Certifying the spin gap of a 12-site piece of the triangular lattice in the extended Hubbard model

The sites, with one orbital each, lie on a triangular grid:

 1
   2   3
 4   5       6   7
       8   9  10
    11  12

The 17 nearest-neighbour bonds are 1–2–3, 4–5, 6–7, 8–9–10, 11–12, 2–4, 2–5, 3–5, 5–8, 6–9, 6–10, 7–10, 8–11, 8–12 and 9–12. The Hamiltonian is H = −t Σ hᵢⱼ + U Σ nᵢ↑nᵢ↓ + V Σ (nᵢ − 1)(nⱼ − 1), where hᵢⱼ = Σσ (c†ᵢσ cⱼσ + h.c.) hops along a bond. Here t = 1, U = 8 and V = 3 on the bonds, so energies are in units of t.

For 13 electrons in this finite lattice model, E(S) is the lowest energy with total spin S. Which spin lies lowest, and by how much?

Bounds are rounded outwards (lower ones down, upper ones up). Gaps and ratios come from the rounded numbers.

The one-electron levels are −3.151, −2.676, −1.979, −0.376, 0 (twice), 0.610, 1 (twice), 1.647, 1.769 and 2.155, so 13 free electrons leave an open shell, with one in the orbital at 0.610. Site by site, the frontier orbital is (0.32, −0.20, −0.29, −0.29, 0.37, −0.04, 0.15, 0.55, −0.07, −0.04, −0.22, −0.41) at 0.610. The table has the first four of the six possible spins.

S | multiplets | free electrons | E(S) ≤ (Lanczos vector)
1/2 | 339,768 | −15.75 | −0.0916
3/2 | 283,140 | −14.75 | −0.0865
5/2 | 94,380 | −13.75 | 0.2387
7/2 | 13,728 | −11.73 | 0.9794

The trial states suggest Δ = E(3/2) − E(1/2) ≈ 0.0051, but a positive lower bound on Δ needs a lower bound on E(3/2) above −0.0916. We minimize ⟨H⟩ over moments for which ⟨A†B⟩ is a positive semidefinite matrix, and verify the dual solution in interval arithmetic. The sector enters as ⟨A†Z⟩ = 0 for Z = Σnᵢ − 13 and the total Sᶻ − S and S⁺, which annihilate a multiplet's top state. Moments are averaged over the four permutations of the sites that preserve H. Rung 0 draws A and B from 1, cᵢσ, nᵢ, nᵢ↑nᵢ↓, cᵢ↑cᵢ↓ and the spins Sᵢ, and each later rung adds a family, all together with adjoints, spin-rotated images and i ↔ j.

rung | added | moments | seconds | E(1/2) ≥ | E(3/2) ≥ | Δ ≥ | Δ ≤
0 | – | 635 and 635 | 0.5 | −9.1794 | −8.8347 | −8.7431 | 9.0929
1 | nᵢ↓cᵢ↑ on the 12 sites | 913 and 913 | 0.8 | −6.2244 | −5.7830 | −5.6914 | 6.1379
2 | c†ᵢσ cⱼσ′ and cᵢσ cⱼσ′ on the 17 bonds | 2981 and 2981 | 19 | −2.4494 | −2.0981 | −2.0065 | 2.3629
3 | Sᶻᵢcⱼ↑ + S⁻ᵢcⱼ↓ on the 17 bonds | 4239 and 4239 | 48 | −2.0674 | −1.7748 | −1.6832 | 1.9809

No rung proves Δ > 0: the last leaves 1.6883 between the bounds on E(3/2), which is 331 times the expected gap. The differences of each rung's two lower bounds, 0.4414, 0.3513 and 0.2926 from rung 1 on, are only estimates. At rung 1, a rotation-invariant mixture with only ⟨S²⟩ ≥ 15/4 has 486 moments and gives E(3/2) ≥ −6.2915, a loss of 0.5085. Keeping Sᶻ = 3/2 but dropping the condition on S⁺ gives −5.7830, with no loss at these digits.

Some uncertified moments at rung 3, beside the symmetry-averaged trial states', are:

moment | S = 1/2, optimum | S = 1/2, trial | S = 3/2, optimum | S = 3/2, trial
⟨Sᶻ₁⟩ | 0.093 | 0.058 | 0.158 | 0.087
⟨Sᶻ₂⟩ | −0.020 | −0.045 | −0.028 | −0.068
⟨Sᶻ₃⟩ | 0.080 | 0.266 | 0.206 | 0.390
⟨Sᶻ₅⟩ | −0.009 | −0.055 | 0.007 | −0.077
⟨Sᶻ₆⟩ | 0.085 | −0.093 | 0.223 | 0.210
⟨Sᶻ₇⟩ | −0.002 | 0.070 | 0.100 | −0.082
⟨Sᶻ₈⟩ | 0.049 | 0.073 | 0.088 | 0.112
⟨Sᶻ₉⟩ | −0.019 | 0.020 | −0.001 | −0.059
⟨h₁₂⟩ | 1.097 | 1.201 | 1.066 | 1.204
⟨h₂₃⟩ | 0.625 | 0.467 | 0.613 | 0.464
⟨h₂₅⟩ | 0.456 | 0.395 | 0.433 | 0.396
⟨h₃₅⟩ | 0.722 | 0.668 | 0.683 | 0.661
⟨h₅₈⟩ | 0.905 | 1.020 | 0.927 | 1.020
⟨h₆₇⟩ | 0.753 | 0.728 | 0.706 | 0.728
⟨h₆₉⟩ | 0.698 | 0.752 | 0.715 | 0.757
⟨h₆,₁₀⟩ | 0.349 | 0.214 | 0.304 | 0.201
electrons per orbital at −0.376 | 1.582 | 1.573 | 1.539 | 1.579
electrons per orbital at 0.000 | 1.454 | 1.222 | 1.310 | 1.211
electrons per orbital at 0.610 | 0.852 | 1.028 | 0.980 | 0.984
electrons per orbital at 1.000 | 0.706 | 0.767 | 0.775 | 0.797
electrons per orbital at 1.647 | 0.276 | 0.335 | 0.303 | 0.323

For other values of V the first rungs give these lower bounds on Δ.

V | E(1/2) ≤ | E(3/2) ≤ | difference | rung 1 | rung 2
0 | 1.775 | 1.787 | 0.012 | −2.500 | −1.594
1 | 1.345 | 1.356 | 0.011 | −3.342 | −1.747
2 | 0.761 | 0.770 | 0.009 | −4.342 | −1.911
4 | −1.662 | −1.531 | 0.131 | −7.739 | −2.253
8 | −35.025 | −27.252 | 7.773 | −3.147 | 4.155